The transverse-field Ising model on a polyhedron of 16 triangles and 6 quadrilaterals, at Γ = 4

With Pauli matrices on 16 sites, H = C − Γ Σ Xᵢ and C = Σ J ZᵢZⱼ over 36 bonds:
J = 2 on 2–6, 6–10, 9–10, 9–16, 11–13, 11–14, 13–14, 13–15, 15–16
J = 1 on 1–2, 2–4, 2–12, 3–4, 3–13, 4–7, 5–6, 6–7, 6–12, 8–9, 8–15, 9–11, 9–15, 10–11, 11–12, 14–15
J = −1 on 1–4, 1–6, 2–3, 3–15, 4–5, 4–8, 5–7, 7–8, 7–10, 11–16, 12–13
Bound the lowest energy E₀.

Bounds are rounded outwards (lower ones down, upper ones up), and the values g(b) are rounded down before they are summed. Errors come from the printed bounds.

C is least, −27, in 6 configurations, such as {1,4,6,9,12,13,14} down, which frustrates 4–5, 4–8, 6–12, 8–15, 10–11, 13–14, 15–16. So −27 − 16×4 = −91 ≤ E₀ ≤ −64, the energy with every X = 1. Give each site half of its bonds' energy, of size at most ½Σ|J|. Xᵢ anticommutes with that, so E₀ ≥ −2×√(4² + 1.5²) − 3×√(4² + 2²) − 3×√(4² + 2.5²) − 3×√(4² + 3²) − √(4² + 3.5²) − 4×√(4² + 4²) ≥ −79.054.

No off-diagonal element is positive, so E₀ ≥ min Hψ/ψ over configurations, for any ψ > 0 (Barta). Take ψ = r^(C/2) with r = 0.895. If flipping site i raises C by 2bᵢ, then Hψ/ψ = Σ g(bᵢ) with g(b) = −b/2 − 4×0.895ᵇ, which is at least −5.647 at b = 8, −5.341 at 7, −5.056 at 6, −4.798 at 5, −4.567 at 4, −4.368 at 3, −4.205 at 2, −4.08 at 1, −4 at 0, −3.97 at −1, −3.994 at −2, −4.08 at −3, −4.235 at −4, −4.466 at −5, −4.783 at −6, −5.196 at −7, −5.716 at −8. The worst configuration at 9 of the 31 values of C:
C | configurations | down spins of the worst | Hψ/ψ
−27 | 6 | {1,4,6,9,12,13,14} | g(7) + 3g(6) + g(5) + 3g(4) + g(3) + 3g(2) + 3g(1) + g(0) ≥ −72.231
−25 | 30 | {1,4,6,9,12,13} | g(8) + g(7) + 2g(6) + g(5) + 2g(4) + g(3) + 3g(2) + 2g(1) + 2g(0) + g(−1) ≥ −72.145
−23 | 74 | {2,3,5,7,10,11,14,15} | g(8) + 3g(6) + 3g(4) + 2g(3) + g(2) + 2g(1) + 2g(0) + 2g(−1) ≥ −71.557
−9 | 3684 | {1,4,6,9,12} | g(7) + 2g(6) + g(5) + g(4) + g(3) + 2g(2) + 2g(1) + 2g(0) + g(−2) + g(−4) + g(−5) + g(−8) ≥ −72.167
−7 | 4756 | {1,3,4,6,9,11,13,14,15} | g(8) + g(6) + g(5) + 3g(3) + 2g(2) + g(1) + 3g(0) + g(−2) + g(−4) + g(−5) + g(−8) ≥ −71.506
3 | 5902 | {2,5,7,10,12} | g(8) + g(6) + 2g(3) + 2g(2) + g(1) + g(0) + 3g(−2) + 2g(−3) + g(−5) + g(−6) + g(−8) ≥ −71.036
5 | 5120 | {1,4,6,12} | 2g(6) + g(5) + g(3) + 2g(2) + g(1) + 2g(0) + g(−2) + g(−3) + g(−4) + g(−5) + g(−6) + g(−7) + g(−8) ≥ −72.238
13 | 1742 | {2,3,7} | 2g(6) + g(3) + g(2) + 2g(0) + 2g(−1) + g(−2) + g(−3) + g(−4) + g(−5) + 2g(−6) + g(−7) + g(−8) ≥ −71.878
33 | 2 | {3,4,7} | g(−1) + 2g(−2) + 3g(−3) + 5g(−4) + g(−5) + 2g(−6) + g(−7) + g(−8) ≥ −70.317
The other 22 values of C give at least −71.971, so Barta's bound is E₀ ≥ −72.238.

The eigenvector certifies −67.88574 ≤ E₀ ≤ −67.88573. It has mean X ≈ 0.94, and weight ≈ 0.0026 on the 6 minima of C. Optimized Barta and Rayleigh bounds, with sizes counted after symmetry, and errors from that upper end relative to the 3.88573 that it gains below −64:
  log ψ ∝ C (1 parameter, 0.1 s): −72.227 (112%) and −67.786 (2.6%)
  a weight per bond (36 parameters, 1 s): −70.145 (58%) and −67.827 (1.5%)
  + ZᵢZⱼ at distance 2 (94 parameters, 26 s): −68.549 (17%) and −67.8829 (0.073%)
  + all ZᵢZⱼ (120 parameters, 14 s): −68.377 (13%) and −67.8841 (0.042%)
Minimizing ⟨H⟩ subject only to ⟨O†O⟩ ≥ 0 needs no enumeration. It gives −68.112 (5.8%; 376 moments) with O spanned by 1 and single Paulis and −68.112 (5.8%; 1350 moments, 0.7 s) with bond ZZ too.

The two simple lower bounds at other fields, each retuned, with wC shared out among the sites and the rest bounded by C's minimum:
Γ | w | anticommutation ≥ | r | Barta ≥ | E₀ ≤
0.25 | 0.05 | −30.28 | 0.612 | −28.23 | −27.44
1 | 0.25 | −40.02 | 0.751 | −34.25 | −30.95
3 | 0.75 | −66.05 | 0.8691 | −58.23 | −53.25
10 | 1 | −166.74 | 0.9529 | −163.70 | −161.54